Barta and Temple with polynomials for a quadratic-plus-quartic potential in a box

(a) A particle in the interval |x| < 1, with ψ = 0 on the boundary, has H = −d²/dx² + V with V = 4x² + 8x⁴ (ħ²/2m = 1). E₀ is its lowest energy. Enclose E₀.
(b) As in (a), with V = 4x² + 20x⁴.

Bounds are rounded outwards (lower ones down, upper ones up), the second level without V is rounded down, and energy variances are rounded up. Gaps and percentages come from the rounded numbers as printed.

(a) The ground state has no node, so work among even states. By symmetry all formulas are written for x > 0.

If ψ > 0 inside, Barta's inequality gives E₀ ≥ inf U, where U = Hψ/ψ.

For ψ = (1 − x²)(1 − x²/5) = 1 − 6x²/5 + x⁴/5, Hψ = 12/5 + 8x²/5 + 16x⁴/5 − 44x⁶/5 + 8x⁸/5, and
  (5 − x²)(U − 12/5) = 112x²/5 + 36x⁴ − 8x⁶ = x⁴(36 − 8x²) + 112x²/5 ≥ 0
so E₀ ≥ 12/5 = 2.4.

For ψ = (1 − x²)(1 − 13x²/20 + x⁴/4) = 1 − 33x²/20 + 9x⁴/10 − x⁶/4, Hψ = 33/10 − 34x²/5 + 89x⁴/10 − 48x⁶/5 + 31x⁸/5 − 2x¹⁰, and
  (20 − 13x² + 5x⁴)(U − 79/25) = 14/5 − 723x²/25 + 461x⁴/5 − 84x⁶ + 40x⁸ = (x² − 1/5)²[40(x² − 17/20)² + 2613/80] + (147/80)(x² − 3/7)² ≥ 0
so E₀ ≥ 79/25 = 3.16.

Without V the second level of this sector is 9π²/4 > 22. As
  V = 4x² + 8x⁴ ≥ 0
H's second level is E₁ ≥ 22 = ρ. If E₁ ≥ ρ, then (H − E₀)(H − ρ) ≥ 0, so a state of mean energy η < ρ and variance σ² gives Temple's bounds η − σ²/(ρ − η) ≤ E₀ ≤ η.

For ψ = 1 − 3x²/2 + x⁴/2, (H − 3)ψ = 5x²/2 + x⁴/2 − 10x⁶ + 4x⁸. Averaging over the normalized measure, ⟨xⁿ⟩ = 1/(n + 1). Then
  ‖ψ‖² = ⟨1 − 3x² + 13x⁴/4 − 3x⁶/2 + x⁸/4⟩ = 1 − 1 + 13/20 − 3/14 + 1/36 = 146/315
  (ψ, (H − 3)ψ) = ⟨5x²/2 − 13x⁴/4 − 19x⁶/2 + 77x⁸/4 − 11x¹⁰ + 2x¹²⟩ = 5/6 − 13/20 − 19/14 + 77/36 − 1 + 2/13 = 487/4095
  ‖(H − 3)ψ‖² = ⟨25x⁴/4 + 5x⁶/2 − 199x⁸/4 + 10x¹⁰ + 104x¹² − 80x¹⁴ + 16x¹⁶⟩ = 5/4 + 5/14 − 199/36 + 10/11 + 8 − 16/3 + 16/17 = 7025/11781
so η = 3 + (487/4095)/(146/315) = 6181/1898 and σ² = (7025/11781)/(146/315) − (487/1898)² < 1.23. Thus E₀ ≥ 6181/1898 − 1.23/(22 − 6181/1898) > 3.190.

So 3.190 ≤ E₀ ≤ 3.257, a gap of 2.6% of the kinetic energy (2.53). Numerically (uncertified) E₀ ≈ 3.2505. On the same scale the lower bounds 2.400, 3.160 and 3.190 miss it by 34%, 3.6% and 2.4%, and the upper by 0.26%.

(b) For ψ = (1 − x²)(1 − x²/5) = 1 − 6x²/5 + x⁴/5, Hψ = 12/5 + 8x²/5 + 76x⁴/5 − 116x⁶/5 + 4x⁸, and
  (5 − x²)(U − 12/5) = 112x²/5 + 96x⁴ − 20x⁶ = x⁴(96 − 20x²) + 112x²/5 ≥ 0
so E₀ ≥ 12/5 = 2.4.

For ψ = (1 − x²)(1 − 7x²/8 + 3x⁴/8) = 1 − 15x²/8 + 5x⁴/4 − 3x⁶/8, Hψ = 15/4 − 11x² + 95x⁴/4 − 65x⁶/2 + 47x⁸/2 − 15x¹⁰/2, and
  (8 − 7x² + 3x⁴)(U − 101/30) = 46/15 − 1033x²/30 + 1219x⁴/10 − 128x⁶ + 60x⁸ = 60(x⁴ − 16x²/15 + 1/5)² + (2809/96)(x² − 8/53)² + 179x⁴/480 ≥ 0
so E₀ ≥ 101/30 > 3.366.

As
  V = 4x² + 20x⁴ ≥ 0
H's second level is E₁ ≥ 22 = ρ.

For ψ = 1 − 3x²/2 + x⁴/2, (H − 4)ψ = −1 + 4x² + 12x⁴ − 28x⁶ + 10x⁸. Averaging over the normalized measure, ⟨xⁿ⟩ = 1/(n + 1). Then
  ‖ψ‖² = ⟨1 − 3x² + 13x⁴/4 − 3x⁶/2 + x⁸/4⟩ = 1 − 1 + 13/20 − 3/14 + 1/36 = 146/315
  (ψ, (H − 4)ψ) = ⟨−1 + 11x²/2 + 11x⁴/2 − 44x⁶ + 58x⁸ − 29x¹⁰ + 5x¹²⟩ = −1 + 11/6 + 11/10 − 44/7 + 58/9 − 29/11 + 5/13 = −7193/45045
  ‖(H − 4)ψ‖² = ⟨1 − 8x² − 8x⁴ + 152x⁶ − 100x⁸ − 592x¹⁰ + 1024x¹² − 560x¹⁴ + 100x¹⁶⟩ = 1 − 8/3 − 8/5 + 152/7 − 100/9 − 592/11 + 1024/13 − 112/3 + 100/17 = 640621/765765
so η = 4 + (−7193/45045)/(146/315) = 76319/20878 and σ² = (640621/765765)/(146/315) − (7193/20878)² < 1.69. Thus E₀ ≥ 76319/20878 − 1.69/(22 − 76319/20878) > 3.563.

So 3.563 ≤ E₀ ≤ 3.656, a gap of 3.5% of the kinetic energy (2.63). Numerically (uncertified) E₀ ≈ 3.6184. On the same scale the lower bounds 2.400, 3.366 and 3.563 miss it by 46%, 9.6% and 2.1%, and the upper by 1.4%.